12 repelling beads joined by 20 springs

Classical beads a to l move in three dimensions. Each of the springs ab, ai, bc, bf, bl, cd, ch, cj, de, di, dl, ef, fg, fj, gh, gi, gl, ij, jk, kl has the energy r²/2, and each of the 66 pairs of beads adds −ln r, r being their distance. Springs can cross. Enclose the lowest energy E₀.

Bounds are rounded outwards (lower ones down, upper ones up), the best c down, and energies in other dimensions up. Unless stated otherwise, gaps come from the printed bounds, and shares of the gap are rounded so that they add up.

For any w > 0, −ln r ≥ m(w) − wr²/2 with m = (1 + ln w)/2, and equality at w = 1/r². Giving each pair a weight w leaves Σ m(w) plus a quadratic form in the positions, with the matrix Ω = L − L(w), where L is the springs' graph Laplacian and L(w) that of the weights. So Ω ⪰ 0 proves E₀ ≥ Σ m(w).

Equal weights. The degrees are 2, 4, 4, 4, 2, 4, 4, 2, 4, 4, 2, 4, and det(λ − L) = λ(λ − 3)⁴(λ − 7)(λ² − 7λ + 8)³. Its lowest nonzero root, 1.4384, must cover the eigenvalue 12w of L(w), so w = 0.1198 (rounded down) and E₀ ≥ −37.03.

Paths. There are 20, 40, 6 pairs at graph distances D = 1, 2, 3. Try w = c/D². By Cauchy–Schwarz a pair's r² is at most D times the sum of r² along a shortest path, so it loads each spring there by c/D, shared equally among such paths. The loads, divided by c, are
ab ai ch de ef gh jk kl: 1 + 4/2 + (3/2)/3 = 3.5
bc bf bl cd cj di dl fg fj gi gl ij: 1 + 4/2 + (1/2)/3 = 3.1667
Loads up to 1 keep Ω ⪰ 0, so c ≈ 0.2857. The unrounded c gives m ≈ −0.1264, −0.8195, −1.2250 and E₀ ≥ −42.66. Testing Ω directly allows c = 0.399, for −31.64.

Free weights. E is convex in the Gram matrix of the beads, so its minimum in 11 dimensions is easy to find, and its unrounded distances give the best w, here rounded down.
pairs | D | r | w | m | r in 3D
ab ai ch de ef gh jk kl | 1 | 1.834 | 0.297 | −0.1070 | 1.77–1.81
bc bf bl cd cj di dl fg fj gi gl ij | 1 | 1.805 | 0.307 | −0.0905 | 1.61–2.22
ac ad af ag aj al be bh bk ce ck dh dk eg ei ej el fh fk gk hi hj hl ik | 2 | 3.165 | 0.0998 | −0.6523 | 2.89–3.86
bd bg bj cf ci cl dg dj fi fl gj il | 2 | 2.020 | 0.245 | −0.2032 | 1.38–2.37
bi cg df jl | 2 | 1.572 | 0.404 | 0.0468 | 1.28
ae ah ak eh ek hk | 3 | 4.266 | 0.0549 | −0.9511 | 4.13–4.92
Ω has the diagonal 0.643, 1.344, 1.344, 1.344, 0.643, 1.344, 1.344, 0.643, 1.344, 1.344, 0.643, 1.344, and exact elimination finds only the positive pivots 0.643, 0.574, 0.735, 0.944, 0.002, 0.199, 0.006, 0.0009, 0.003, 0.002, 0.001. So E₀ ≥ −25.56. Weights of 14 digits (<0.01 s) give −25.55, and with the best of 150 descents in 3D,
−25.55 ≤ E₀ ≤ −24.33.

Relative to the spring energy, which the virial theorem fixes at 33, the gap is 38% with equal weights, 56% with paths, 22% with the best c and 3.7% with free weights. The relaxed optimum spans 6 dimensions (numerically), with Σx² = 11.5, 11.5, 11.5, 1.65, 1.65, 1.65 along its principal axes. The trial has Σx² = 15.8, 15.8, 9.19. Of the gap, from unrounded values, 1.2% is the quadratic form Ω, and the tangents lose 98.8%, led by the rows of bd (35.6%), bc (24.7%) and ac (22.0%). The best energies found in 1D (−8.64) and in 2D (−21.71) obey the same bound.